CH⁶⁺ at a bond length of 4, 5gδ state: a lower bound for an excited state, by cutting at its nodes

An electron moves around two fixed nuclei on the z axis: A, of charge 6, at z = −2, and B, of charge 1, at z = 2. Its distances are a from A and b from B. In atomic units, without the constant Coulomb energy between A and B,
  H = −∇²/2 + V, with V = −6/a − 1/b.
Use the prolate spheroidal coordinates λ = (a + b)/4 and μ = (a − b)/4, and let p = λ² − μ², so that λ ≥ 1, −1 ≤ μ ≤ 1 and V = 5μ/(2p) − 7λ/(2p). The eigenfunctions with angular momentum 2 about the axis can be taken to be (x + iy)² times a function of λ times a function of μ. E is the energy of the one with no nodes in λ and two nodes in μ, named here by its united-atom limit. Numerically, E ≈ −0.972085 (computed). The task is to prove E ≥ −0.973 without a basis set.

With the factor (x + iy)² taken out, 8p(H + 0.973) acts as the sum of
  L = −(λ² − 1)∂²/∂λ² − 6λ∂/∂λ + 7.784λ² − 28λ and
  M = −(1 − μ²)∂²/∂μ² + 6μ∂/∂μ + 20μ − 7.784μ².
Let F be L's eigenvalue with no nodes, and G be M's with two nodes. If −0.973 is replaced by a higher energy, F + G falls, because p > 0, and it vanishes at E. So the claim is that F + G ≥ 0. Numerically F ≈ −11.8574 and G ≈ 11.8833, so the two lower bounds can afford to lose 0.0259 between them.

To bound an eigenvalue with n nodes, cut the range at any n points. Vanishing there is n conditions, so by the min–max principle the eigenvalue is at least the lowest of the pieces' own lowest eigenvalues, for functions that vanish at the cuts. Nothing is lost if the cuts are at the true nodes. By Barta's inequality, a piece's lowest eigenvalue is at least the infimum of w = Lφ/φ, or Mφ/φ, for any smooth φ that is positive inside it. Take φ to be exp(−S) times a factor that vanishes at the cuts, with separate coefficients in S on each piece. Each round works on one variable, and first tries moving its cuts, if any are free to move. If there are none, or that wins back too little of the loss, it adds a term instead. The terms to try are drawn at random from a short list, with some constants sized from the computed mean of λ. They are judged by the total over the pieces, since moving the cuts can share out a gain. Optimized values are only computed. The losses come from the printed numbers, as does the final percentage, which is rounded up.

λ needs no cut.
On λ ≥ 1, with φ = exp(−αλ),
  w = −α²(λ² − 1) + (6α − 28)λ + 7.784λ².
The best choice is α ≈ 1.94, for which inf w ≈ −12.88.

First cut μ at the nodes of the united atom's spherical harmonic, μ = −0.38 and 0.38. With only μ in S, some piece has no bound (computed), so include μ² too.
On −1 ≤ μ ≤ −0.38, with φ = (−0.38 − μ) exp(−αμ − βμ²),
  w = 2β(1 − μ²) + (20 − 6α)μ − (12β + 7.784)μ² − 2α(1 − μ²)/(−0.38 − μ) − 6μ/(−0.38 − μ) − 4βμ(1 − μ²)/(−0.38 − μ) − (1 − μ²)(α + 2βμ)².
The best choice is α ≈ 0.745 and β ≈ −0.772, for which inf w ≈ −5.4.
On −0.38 ≤ μ ≤ 0.38, with φ = (0.38 + μ)(0.38 − μ) exp(−αμ − βμ²),
  w = 2β(1 − μ²) + (20 − 6α)μ − (12β + 7.784)μ² − (14μ² − 2)/((0.38 + μ)(0.38 − μ)) − 4αμ(1 − μ²)/((0.38 + μ)(0.38 − μ)) − 8βμ²(1 − μ²)/((0.38 + μ)(0.38 − μ)) − (1 − μ²)(α + 2βμ)².
The best choice is α ≈ 0.403 and β ≈ −0.553, for which inf w ≈ 12.2.
On 0.38 ≤ μ ≤ 1, with φ = (μ − 0.38) exp(−αμ − βμ²),
  w = 2β(1 − μ²) + (20 − 6α)μ − (12β + 7.784)μ² + 2α(1 − μ²)/(μ − 0.38) + 6μ/(μ − 0.38) + 4βμ(1 − μ²)/(μ − 0.38) − (1 − μ²)(α + 2βμ)².
The best choice is α ≈ −1.26 and β ≈ 0.441, for which inf w ≈ 24.1.

Round 1. The bounds lose 1.0 on F and 17 on G, so work on G. The lowest piece is −1 ≤ μ ≤ −0.38. A piece's level rises as it shrinks, so adjust the cuts numerically, towards equal bounds. Rounded, the new cuts are at μ = −0.6875 and −0.1032, and inf w on the pieces is 11.593, 11.597 and 11.593.

Round 2. The bounds lose 1.0 on F and 0.29 on G, so work on F. The best S is about 1.94λ, for which w is −9.4, −11.7, −12.3, 15.7 and 187.8 at λ = 1.1, 1.5, 2.4, 4.7 and 9.1. Try another term in S:
  term | inf w
  ln(3 + λ) | −12.370
  ln(λ) | −11.988
  1/λ | −12.270
Keep ln(λ), so that S = αλ + β ln(λ).

Round 3. The bounds lose 0.13 on F and 0.29 on G, so work on G. An attempt to move the cuts gains little. The piece whose bound is furthest below its own computed level is −0.1032 ≤ μ ≤ 1, where the best S is about 0.93μ + 0.04μ², for which w is 17.24, 11.72, 11.72, 12.07 and 11.87 at μ = 0, 0.2, 0.4, 0.7 and 0.9. Try another term in S:
  term | inf w on each piece
  1/(2 − μ) | 11.675, 11.632, 11.907
  μ⁶ | 11.668, 11.612, 11.831
  ln(1 + μ²) | 11.677, 11.627, 11.953
Keep ln(1 + μ²), which has the highest total, so that S = αμ + βμ² + γ ln(1 + μ²).

Round 4. The bounds lose 0.13 on F and 0.26 on G, so work on G. The lowest piece is −0.6875 ≤ μ ≤ −0.1032. A piece's level rises as it shrinks, so adjust the cuts numerically, towards equal bounds. Rounded, the new cuts are at μ = −0.6888 and −0.109, and inf w on the pieces is 11.835, 11.846 and 11.838.

Round 5. The bounds lose 0.13 on F and 0.048 on G, so work on F. The best S is about 2.5613λ − 1.19 ln(λ), for which w is −11.87, −11.82, −11.94, −5.78 and 40.38 at λ = 1.1, 1.5, 2.4, 4.7 and 9.1. Try another term in S:
  term | inf w
  λ² | not tried, as it would send w to −∞ for large λ
  ln(1 + λ) | −11.8772
  1/(3 + λ) | −11.8638
  1/λ | −11.8614
  λ³ | not tried, as it would send w to −∞ for large λ
Keep 1/λ, so that S = αλ + β ln(λ) + γ/λ.

Round 6. The bounds lose 0.0040 on F and 0.048 on G, so work on G. An attempt to move the cuts gains little. The piece whose bound is furthest below its own computed level is −0.109 ≤ μ ≤ 1, where the best S is about 0.69395μ − 0.202μ² + 0.63 ln(1 + μ²), for which w is 66.175, 11.844, 11.877, 11.858 and 12.003 at μ = −0.1, 0.2, 0.4, 0.7 and 0.9. Try another term in S:
  term | inf w on each piece
  μ⁴ | 11.837, 11.847, 11.848
  μ³ | 11.837, 11.847, 11.874
  1/(2 + μ) | 11.837, 11.847, 11.904
  ln(2 + μ) | 11.837, 11.847, 11.904
Keep ln(2 + μ), whose unrounded total is as high as any, so that S = αμ + βμ² + γ ln(1 + μ²) + δ ln(2 + μ).

Round 7. The bounds lose 0.0040 on F and 0.046 on G, so work on G. The lowest piece is −1 ≤ μ ≤ −0.6888. A piece's level rises as it shrinks, so adjust the cuts numerically, towards equal bounds. Rounded, the new cuts are at μ = −0.68916 and −0.11018, and inf w on the pieces is 11.8809, 11.8808 and 11.8810.

The bounds are now about −11.8614 and 11.8808, whose sum is safely positive. So it is enough to prove F ≥ −11.87 and G ≥ 11.87. On each piece, try subsets of the terms, and keep the fewest that leave room for rounding. Round their coefficients one at a time, optimizing the rest again. With these rounded coefficients, each piece's inequality is one for a polynomial on an interval, and is proved by Bernstein subdivision:
  λ ≥ 1: φ = exp(−S) with S = 2.757λ − 1.8 ln(λ) − 0.45/λ gives w ≥ −11.87
  −1 ≤ μ ≤ −0.68916: φ = (−0.68916 − μ) exp(−S) with S = 8.794μ + 4.3 ln(1 + μ²) − 1.1 ln(2 + μ) gives w ≥ 11.87
  −0.68916 ≤ μ ≤ −0.11018: φ = (0.68916 + μ)(−0.11018 − μ) exp(−S) with S = 1.878μ − 0.112 ln(1 + μ²) + 0.3 ln(2 + μ) gives w ≥ 11.87
  −0.11018 ≤ μ ≤ 1: φ = (0.11018 + μ) exp(−S) with S = 11.58μ − 1.416μ² − 0.47 ln(1 + μ²) − 22 ln(2 + μ) gives w ≥ 11.87
Hence F + G ≥ 0, and E ≥ −0.973, which is within 0.095% of the computed E.